# Superexchange as a rigorous lower bound: 6 electrons in 5 orbitals of the molecule C=CN(C)CN with its C2–N3 bond stretched to 2.05 Å

The molecule C₄H₁₀N₂ (SMILES C=CN(C)CN, with its heavy atoms numbered from the left), with its C2–N3 bond stretched from 1.38 to 2.05 Å. Bond lengths in Å: C1–C2 1.33. We keep 6 electrons in 5 atom-centred combinations of RHF/6-31G orbitals, and freeze the other 42. They are 1 = sp(C2→N3), 2 = sp(N3→C2), 3 = sp(N3), 4 = p(C1), 5 = p(C2). Only the Coulomb integrals (pp|qq) and the larger exchange integrals (pq|pq) are kept, and the mean field of the others is included in h.

H = Σ h_pq E_pq + ½ Σ (pq|rs) (E_pq E_rs − δ_qr E_ps), where E_pq = a†_p↑ a_q↑ + a†_p↓ a_q↓. It is defined by these rounded integrals, in units of 5 millihartree, with h_pq = h_qp and (pq|rs) = (qp|rs) = (rs|pq). Any others are zero.
h11 = −441, h22 = −513, h33 = −487, h44 = −306, h55 = −397, h12 = −39, h13 = −9, h15 = 1, h23 = −9, h25 = −1, h34 = 2, h35 = −9, h45 = −30
(11|11) = 133, (11|22) = 74, (11|33) = 59, (11|44) = 61, (11|55) = 111, (22|22) = 153, (22|33) = 122, (22|44) = 38, (22|55) = 57, (33|33) = 140, (33|44) = 33, (33|55) = 48, (44|44) = 122, (44|55) = 66, (55|55) = 124
(15|15) = 9, (23|23) = 10

Proved bounds are rounded outwards, and the gaps between them come from the printed numbers. Means, estimates and other approximate numbers below are rounded one at a time, so a list of them can miss its exact total in the last digit, and one that shows as zero may just be small. The bounds and gains that are used to compare choices come from unrounded coefficients, so a proof with rounded ones can differ from them. Choices that are combined are tuned again together, so their gains do not simply add.

The aim is to bound the lowest energy E of 6 electrons from below, starting from the limit of weak hopping. Write n_p = E_pp, T_pq = E_pq + E_qp and S_p for the spin in orbital p, with numbers in place of subscripts, as in T12.

## Charges, spins and hops

An exchange integral K = (pq|pq) contributes −2K S_p·S_q − ½ K n_p n_q, and also moves a pair between the occupations (n_p, n_q) = (2, 0) and (0, 2) with the amplitude K. Adding K to the energy of each of those two makes that pair hopping a square. Dropping these squares leaves
H ≥ D − 39 T12 − 9 T13 + T15 − 9 T23 − T25 + 2 T34 − 9 T35 − 30 T45 − 18 S1·S5 − 20 S2·S3,
where D depends only on the occupations. It is Σ h_pp n_p, plus (pp|pp) for each doubly occupied orbital, plus ((pp|qq) − ½ K) n_p n_q for each p < q, less K where they hold (2, 0) or (0, 2).

Writing the occupations of orbitals 1 to 5 in a row, D is lowest for 11211, where it is −1574.5. If the hops t T_pq between two singly occupied orbitals lead to occupations that are higher by Δ and Δ′, second-order perturbation theory lowers their singlet by J ≈ 2t²/Δ + 2t²/Δ′. That is Anderson's superexchange, which is an estimate and not a bound.

| hop | t | rise in D | estimated J |
| --- | --- | --- | --- |
| T12 | −39 | 77.5 (to 20211), 50.5 (to 02211) | 99.49 |
| T13 | −9 | 82.5 (to 21111) | none |
| T15 | 1 | 7.5 (to 21210), 18.5 (to 01212) | 0.37 |
| T23 | −9 | 16 (to 12111) | none |
| T25 | −1 | 57.5 (to 12210), 95.5 (to 10212) | 0.06 |
| T34 | 2 | 104 (to 11121) | none |
| T35 | −9 | 94.5 (to 11112) | none |
| T45 | −30 | 52.5 (to 11220), 61.5 (to 11202) | 63.55 |

## A trial state

H is small enough to diagonalize numerically, so we use the ground state to choose the total spin and up to six ways to pair the spins. Start from a spin state Φ with the occupations 11211, creating the electrons in the order of their orbitals. A bracket [pq] means that the spins of p and q are ↑↓ − ↓↑. Then mix in the hops, with amplitudes that are tuned between 0 and twice the estimate −t/Δ, and rounded:
Φ = 5[12][45] + [14][25]
X = 0.33 E12 + 0.48 E21 + 0.03 E13 − 0.02 E15 − 0.03 E51 + 0.03 E23 + 0.02 E25 − 0.04 E43 + 0.11 E53 + 0.37 E45 + 0.36 E54
ψ = (1 + X + X²/2) Φ
Summing exactly over its determinants gives, for the main couplings and hops,
⟨S1·S2⟩ ≈ −0.55, ⟨S1·S5⟩ ≈ 0.05, ⟨S4·S5⟩ ≈ −0.57
⟨T12⟩ ≈ 1.67, ⟨T45⟩ ≈ 1.60
The hops contribute −115.30 to its energy and the rest of H −1546.44, both rounded up, so E ≤ −1661.74.

## Completing the square on each hop

When orbitals p and q hold two electrons, T_pq connects only their singlet |s⟩ to |20⟩ and |02⟩, each with the amplitude √2. For any α, α′ > 0 take the vectors x = α|20⟩ + √2 t|s⟩ and y = α′|02⟩ + √2 t|s⟩. The nonnegative operator xx†/α + yy†/α′ is then that part of t T_pq, plus α|20⟩⟨20| + α′|02⟩⟨02| + J|s⟩⟨s|. When they hold one or three electrons, T_pq has the eigenvalues ±1, so t T_pq + |t| ≥ 0. Altogether,
t T_pq ≥ −F(n_p, n_q) − J |s⟩⟨s|, with J = 2t²/α + 2t²/α′,
where F(2, 0) = α, F(0, 2) = α′, F = |t| when n_p + n_q is odd, and F = 0 otherwise. On singly occupied orbitals |s⟩⟨s| = ¼ − S_p·S_q.

A larger α gives a smaller J, but it is taken from the energy of the ionic occupations, which mustn't sink below the rest. So α can be about Δ, less |t| for each other hop that the transfer leaves with an odd number of electrons, plus the spin energy that the transfer destroys. Occupations with two transfers limit the sum of two α, and at a fixed sum, Σ t²/α is least with each α in proportion to |t|. These values were tuned numerically, and each J is rounded up. To allow for rounding, the tuning for a proof keeps 1.5 millihartree to spare on all the occupations but those of Φ.

| hop | Σ of the sizes of the other hops at its ends | α | α′ | J |
| --- | --- | --- | --- | --- |
| T12 | 20 | 115 | 78 | 65.46 |
| T13 | 60 | 74 | 10 | 18.39 |
| T15 | 88 | 1.2 | 0.9 | 3.89 |
| T23 | 60 | 43 | 4.9 | 36.83 |
| T25 | 88 | 10 | 58 | 0.24 |
| T34 | 57 | 4.5 | 40 | 1.98 |
| T35 | 52 | 7.9 | 122 | 21.84 |
| T45 | 13 | 83 | 101 | 39.51 |

A hop that has an odd number of electrons in 11211 itself would lose a whole |t| there. But its two values of F need only have a product of at least t², so move most of the cost to the other side:
T13: F(2, 1) = 49 and F(1, 2) = 1.66
T23: F(2, 1) = 13 and F(1, 2) = 6.24
T34: F(1, 2) = 10 and F(2, 1) = 0.4
T35: F(1, 2) = 14 and F(2, 1) = 5.79

Now H is at least D − Σ F plus spin terms. These are −J/4 for each hop whose orbitals are both singly occupied, and the Heisenberg model
65.46 S1·S2 + 18.39 S1·S3 − 14.11 S1·S5 + 16.83 S2·S3 + 0.24 S2·S5 + 1.98 S3·S4 + 21.84 S3·S5 + 39.51 S4·S5

## Bounding the spins

In 11211 only orbitals 1, 2, 4 and 5 have spins, so concentrate on the couplings among those, and bound each of the others by itself. Each S_p·S_q lies between −¾ and ¼, which gives about −82.44. But a spin can't satisfy all its couplings at once, so split the model into clusters and bound each whole. Three spins with the couplings a, b and c have their lowest doublet at −(a + b + c)/4 − ½ √(a² + b² + c² − ab − bc − ca), because adding (a + b + c)/4 leaves an operator whose square is constant on doublets. The formula for three spins also gives the lowest singlet of four spins, with a, b, c = J12 + J34, J13 + J24, J14 + J23 in terms of their couplings. Every level of four spins that isn't a singlet appears among the four states with one spin down.

- 65.46 S1·S2 − 14.11 S1·S5 + 0.24 S2·S5 + 39.51 S4·S5 has a, b, c = 104.97, 0.24, −14.11, so the lowest singlet is near −79.07, the lowest state with one spin down near −39.98 and the state with all spins up near 22.78. It is at least −79.08.

With −J/4 for each hop between lone spins, summed and rounded down, the spin terms in 11211 are at least −79.08 − 27.28 = −106.36.

## Checking the occupations

An empty or doubly occupied orbital has no spin, so it drops out of its clusters, and what is left of each is bounded in the same way, rounding down. What remains is a classical problem: to find the lowest total among the 45 ways to occupy the orbitals. The closest contenders are these.

| occupations | D − D(11211) | Σ F | spin terms, at least | total |
| --- | --- | --- | --- | --- |
| 11211 | 0 | 14.09 | −106.36 | −120.45 |
| 12111 | 16 | 53 | −83.51 | −120.51 |
| 02112 | 28.5 | 144.9 | −1.99 | −118.39 |
| 11202 | 61.5 | 115.4 | −65.47 | −119.37 |
| 12120 | 64.5 | 165 | −18.4 | −118.9 |
| 02202 | 76.5 | 194.4 | 0 | −117.9 |
| 20220 | 94.5 | 212 | 0 | −117.5 |
| 21120 | 95.5 | 192.2 | −21.84 | −118.54 |
| 20202 | 165.5 | 283.4 | 0 | −117.9 |
| 22002 | 222.5 | 340 | 0 | −117.5 |

The other 35 have totals of at least −117.4. Hence E ≥ −1574.5 − 120.51 = −1695.01.

The lower bound is at most 33.27 below the upper bound. Evaluating each nonnegative part in ψ shows where that slack lies.

| part | slack |
| --- | --- |
| the squares for T12 | 6.15 |
| the squares for T45 | 2.41 |
| the squares for the weaker hops | 14.55 |
| the squares for pair hopping | 1.21 |
| the bounds on the spin terms | 0.32 |
| occupations whose total isn't the lowest | 8.63 |

## Letting α depend on the other orbitals

A transfer can cost much less once other electrons have moved, and a single α has to respect the cheapest case. The least rise in D for each of the main hops between lone spins, first from 11211 and then from any occupations with one electron at each of its ends, is: T12, 50.5 and −157; T15, 7.5 and −14.5; T25, 57.5 and −160; T45, 52.5 and 9.

The other orbitals' occupations commute with T_pq, so its squares may depend on them. When they differ from those in 11211, use other values β and β′ in place of α and α′. The singlet then costs 2t²/β + 2t²/β′, and any excess over J, rounded up, becomes F(1, 1).

With everything optimized again and nothing rounded, the bound would be about −1693.89 without any β. From there, using β for one hop would gain (computed, not proved): T12, 6.56; T15, 0.23; T25, 0.04; T45, 3.04. Doing it for all of these would gain 6.90. A hop can help with others though not alone, so start from all of them, and leave out each in turn, smallest gain first, if nine tenths of that total remains. Do it for T12.

| hop | α | α′ | J | β, β′ and F(1, 1) |
| --- | --- | --- | --- | --- |
| T12 | 133 | 96 | 54.56 | 114, 70, 15.59 |
| T13 | 88 | 14 | 13.42 | none |
| T15 | 1.4 | 1 | 3.43 | none |
| T23 | 31 | 5 | 37.63 | none |
| T25 | 11 | 63 | 0.22 | none |
| T34 | 4.2 | 40 | 2.11 | none |
| T35 | 11 | 124 | 16.04 | none |
| T45 | 74 | 90 | 44.33 | none |

T13: F(2, 1) = 50 and F(1, 2) = 1.62
T23: F(2, 1) = 12 and F(1, 2) = 6.75
T34: F(1, 2) = 10 and F(2, 1) = 0.4
T35: F(1, 2) = 15 and F(2, 1) = 5.4

The clusters become
- 54.56 S1·S2 − 14.57 S1·S5 + 0.22 S2·S5 + 44.33 S4·S5 has a, b, c = 98.89, 0.22, −14.57, so the lowest singlet is near −74.55, the lowest state with one spin down near −31.24 and the state with all spins up near 21.14. It is at least −74.56.

With −J/4 for each hop between lone spins, summed and rounded down, the spin terms in 11211 are at least −74.56 − 25.64 = −100.2.

| occupations | D − D(11211) | Σ F | spin terms, at least | total |
| --- | --- | --- | --- | --- |
| 11211 | 0 | 14.17 | −100.2 | −114.37 |
| 12111 | 16 | 52 | −77.54 | −113.54 |
| 02112 | 28.5 | 137 | −2.12 | −110.62 |
| 02211 | 50.5 | 117.8 | −44.34 | −111.64 |
| 11220 | 52.5 | 110.96 | −54.56 | −113.02 |
| 11202 | 61.5 | 120.16 | −54.56 | −113.22 |
| 20211 | 77.5 | 145.8 | −44.34 | −112.64 |
| 20220 | 94.5 | 205.4 | 0 | −110.9 |
| 21120 | 95.5 | 184.4 | −22.64 | −111.54 |
| 20202 | 165.5 | 276.2 | 0 | −110.7 |

The other 35 have totals of at least −110.5. Hence E ≥ −1574.5 − 114.37 = −1688.87.

The lower bound is at most 27.13 below the upper bound. Evaluating each nonnegative part in ψ shows where that slack lies.

| part | slack |
| --- | --- |
| the squares for T12 | 2.62 |
| the squares for T45 | 3.96 |
| the squares for the weaker hops | 15.64 |
| the squares for pair hopping | 1.21 |
| the bounds on the spin terms | 0.27 |
| occupations whose total isn't the lowest | 3.43 |

## Result

So −1688.87 ≤ E ≤ −1661.74 is proved for this Hamiltonian. The window is 27.13 wide (about 136 millihartree). Diagonalizing in floating point gives E ≈ −1666.31, which isn't part of the proof.

# The same method for 6 electrons in 5 orbitals of the molecule C=CN(C)CN with its C2–N3 bond stretched to 2.85 Å

The molecule C₄H₁₀N₂ (SMILES C=CN(C)CN, with its heavy atoms numbered from the left), with its C2–N3 bond stretched from 1.38 to 2.85 Å. Bond lengths in Å: C1–C2 1.33. We keep 6 electrons in 5 atom-centred combinations of RHF/6-31G orbitals, and freeze the other 42. They are 1 = sp(C2→N3), 2 = p(N3→C2), 3 = sp(N3), 4 = p(C1), 5 = p(C2). Only the Coulomb integrals (pp|qq) and the larger exchange integrals (pq|pq) are kept, and the mean field of the others is included in h.

H = Σ h_pq E_pq + ½ Σ (pq|rs) (E_pq E_rs − δ_qr E_ps), where E_pq = a†_p↑ a_q↑ + a†_p↓ a_q↓. It is defined by these rounded integrals, in units of 5 millihartree, with h_pq = h_qp and (pq|rs) = (qp|rs) = (rs|pq). Any others are zero.
h11 = −376, h22 = −436, h33 = −472, h44 = −287, h55 = −354, h12 = −18, h13 = −7, h23 = −6, h34 = 1, h35 = −2, h45 = −29
(11|11) = 116, (11|22) = 50, (11|33) = 45, (11|44) = 59, (11|55) = 104, (22|22) = 129, (22|33) = 117, (22|44) = 31, (22|55) = 41, (33|33) = 150, (33|44) = 28, (33|55) = 37, (44|44) = 122, (44|55) = 66, (55|55) = 123
(15|15) = 8, (23|23) = 11

The aim is to bound the lowest energy E of 6 electrons from below, starting from the limit of weak hopping.

## Charges, spins and hops

An exchange integral K = (pq|pq) contributes −2K S_p·S_q − ½ K n_p n_q, and also moves a pair between the occupations (n_p, n_q) = (2, 0) and (0, 2) with the amplitude K. Adding K to the energy of each of those two makes that pair hopping a square. Dropping these squares leaves
H ≥ D − 18 T12 − 7 T13 − 6 T23 + T34 − 2 T35 − 29 T45 − 16 S1·S5 − 22 S2·S3,
where D depends only on the occupations. It is Σ h_pp n_p, plus (pp|pp) for each doubly occupied orbital, plus ((pp|qq) − ½ K) n_p n_q for each p < q, less K where they hold (2, 0) or (0, 2).

Writing the occupations of orbitals 1 to 5 in a row, D is lowest for 11211, where it is −1457.

| hop | t | rise in D | estimated J |
| --- | --- | --- | --- |
| T12 | −18 | 69 (to 20211), 65 (to 02211) | 19.36 |
| T13 | −7 | 94.5 (to 21111) | none |
| T23 | −6 | 27 (to 12111) | none |
| T34 | 1 | 119.5 (to 11121) | none |
| T35 | −2 | 113.5 (to 11112) | none |
| T45 | −29 | 54 (to 11220), 59 (to 11202) | 59.66 |

## A trial state

H is small enough to diagonalize numerically, so we use the ground state to choose the total spin and up to six ways to pair the spins. Start from a spin state Φ with the occupations 11211, creating the electrons in the order of their orbitals. A bracket [pq] means that the spins of p and q are ↑↓ − ↓↑. Then mix in the hops, with amplitudes that are tuned between 0 and twice the estimate −t/Δ, and rounded:
Φ = 5[12][45] + [14][25]
X = 0.22 E12 + 0.26 E21 + 0.05 E13 + 0.07 E23 − 0.02 E43 + 0.02 E53 + 0.4 E45 + 0.38 E54
ψ = (1 + X + X²/2) Φ
Summing exactly over its determinants gives, for the main couplings and hops,
⟨S1·S2⟩ ≈ −0.65, ⟨S1·S5⟩ ≈ 0.06, ⟨S4·S5⟩ ≈ −0.55
⟨T12⟩ ≈ 1.28, ⟨T45⟩ ≈ 1.71
The hops contribute −73.19 to its energy and the rest of H −1434.90, both rounded up, so E ≤ −1508.09.

## Completing the square on each hop

These values were tuned numerically, and each J is rounded up.

| hop | Σ of the sizes of the other hops at its ends | α | α′ | J |
| --- | --- | --- | --- | --- |
| T12 | 13 | 56 | 49 | 24.8 |
| T13 | 27 | 90 | 6.7 | 15.72 |
| T23 | 28 | 36 | 2.7 | 28.67 |
| T34 | 44 | 1.1 | 16 | 1.95 |
| T35 | 43 | 1.9 | 90 | 4.3 |
| T45 | 3 | 88 | 93 | 37.2 |

A hop that has an odd number of electrons in 11211 itself would lose a whole |t| there. But its two values of F need only have a product of at least t², so move most of the cost to the other side:
T13: F(2, 1) = 47 and F(1, 2) = 1.05
T23: F(2, 1) = 15 and F(1, 2) = 2.4
T34: F(1, 2) = 6.1 and F(2, 1) = 0.17
T35: F(1, 2) = 8.4 and F(2, 1) = 0.48

Now H is at least D − Σ F plus spin terms. These are −J/4 for each hop whose orbitals are both singly occupied, and the Heisenberg model
24.8 S1·S2 + 15.72 S1·S3 − 16 S1·S5 + 6.67 S2·S3 + 1.95 S3·S4 + 4.3 S3·S5 + 37.2 S4·S5

## Bounding the spins

In 11211 only orbitals 1, 2, 4 and 5 have spins, so concentrate on the couplings among those, and bound each of the others by itself. Each S_p·S_q lies between −¾ and ¼, which gives about −50.50. But a spin can't satisfy all its couplings at once, so split the model into clusters and bound each whole.

- 24.8 S1·S2 − 16 S1·S5 + 37.2 S4·S5 has a, b, c = 62, 0, −16, so the lowest singlet is near −47.18, the lowest state with one spin down near −23.25 and the state with all spins up near 11.50. It is at least −47.18.

With −J/4 for each hop between lone spins, summed and rounded down, the spin terms in 11211 are at least −47.18 − 15.5 = −62.68.

## Checking the occupations

What remains is a classical problem: to find the lowest total among the 45 ways to occupy the orbitals. The closest contenders are these.

| occupations | D − D(11211) | Σ F | spin terms, at least | total |
| --- | --- | --- | --- | --- |
| 11211 | 0 | 4.1 | −62.68 | −66.78 |
| 12111 | 27 | 33 | −60.23 | −66.23 |
| 02112 | 45 | 108.4 | −1.96 | −65.36 |
| 11220 | 54 | 93.35 | −24.8 | −64.15 |
| 11202 | 59 | 97.55 | −24.8 | −63.35 |
| 12120 | 80 | 129.1 | −15.72 | −64.82 |
| 20220 | 84 | 148.6 | 0 | −64.6 |
| 02202 | 85 | 149.8 | 0 | −64.8 |
| 12102 | 87 | 135.4 | −15.72 | −64.12 |
| 21120 | 108.5 | 161.1 | −12.18 | −64.78 |

The other 35 have totals of at least −63. Hence E ≥ −1457 − 66.78 = −1523.78.

The lower bound is at most 15.69 below the upper bound.

| part | slack |
| --- | --- |
| the squares for T12 | 4.82 |
| the squares for T45 | 0.67 |
| the squares for the weaker hops | 4.03 |
| the squares for pair hopping | 0.74 |
| the bounds on the spin terms | 0.03 |
| occupations whose total isn't the lowest | 5.40 |

## Letting α depend on the other orbitals

The least rise in D for each of the main hops between lone spins, first from 11211 and then from any occupations with one electron at each of its ends, is: T12, 65 and −174; T45, 54 and 13.

The other orbitals' occupations commute with T_pq, so its squares may depend on them. When they differ from those in 11211, use other values β and β′ in place of α and α′.

With everything optimized again and nothing rounded, the bound would be about −1523.10 without any β. From there, using β for one hop would gain (computed, not proved): T12, 5.65; T45, 3.57. Doing it for all of these would gain 5.66. A hop can help with others though not alone, so start from all of them, and leave out each in turn, smallest gain first, if nine tenths of that total remains. Do it for T12.

| hop | α | α′ | J | β, β′ and F(1, 1) |
| --- | --- | --- | --- | --- |
| T12 | 86 | 74 | 16.3 | 56, 45, 9.68 |
| T13 | 101 | 10 | 10.78 | none |
| T23 | 25 | 2.7 | 29.55 | none |
| T34 | 1.3 | 17 | 1.66 | none |
| T35 | 2.3 | 90 | 3.57 | none |
| T45 | 82 | 88 | 39.63 | none |

T13: F(2, 1) = 46 and F(1, 2) = 1.07
T23: F(2, 1) = 13 and F(1, 2) = 2.77
T34: F(1, 2) = 7.9 and F(2, 1) = 0.13
T35: F(1, 2) = 9.2 and F(2, 1) = 0.44

The clusters become
- 16.3 S1·S2 − 16 S1·S5 + 39.63 S4·S5 has a, b, c = 55.93, 0, −16, so the lowest singlet is near −42.69, the lowest state with one spin down near −26.82 and the state with all spins up near 9.98. It is at least −42.69.

With −J/4 for each hop between lone spins, summed and rounded down, the spin terms in 11211 are at least −42.69 − 13.99 = −56.68.

| occupations | D − D(11211) | Σ F | spin terms, at least | total |
| --- | --- | --- | --- | --- |
| 11211 | 0 | 4.41 | −56.68 | −61.09 |
| 12111 | 27 | 31 | −56.64 | −60.64 |
| 22110 | 32 | 90 | −1.67 | −59.67 |
| 02112 | 45 | 103.2 | −1.67 | −59.87 |
| 11220 | 54 | 97.82 | −16.31 | −60.13 |
| 11202 | 59 | 102.82 | −16.31 | −60.13 |
| 02211 | 65 | 84.57 | −39.64 | −59.21 |
| 20211 | 69 | 89.27 | −39.64 | −59.91 |
| 02202 | 85 | 144.3 | 0 | −59.3 |
| 21120 | 108.5 | 155.9 | −13.06 | −60.46 |

The other 35 have totals of at least −59. Hence E ≥ −1457 − 61.09 = −1518.09.

The lower bound is at most 10.00 below the upper bound.

| part | slack |
| --- | --- |
| the squares for T12 | 1.38 |
| the squares for T45 | 1.09 |
| the squares for the weaker hops | 4.61 |
| the squares for pair hopping | 0.74 |
| the bounds on the spin terms | 0.02 |
| occupations whose total isn't the lowest | 2.15 |
| rounding of the total and of the rows above | 0.01 |

## Result

So −1518.09 ≤ E ≤ −1508.09 is proved for this Hamiltonian. The window is 10.00 wide (about 50 millihartree). Diagonalizing in floating point gives E ≈ −1509.34, which isn't part of the proof.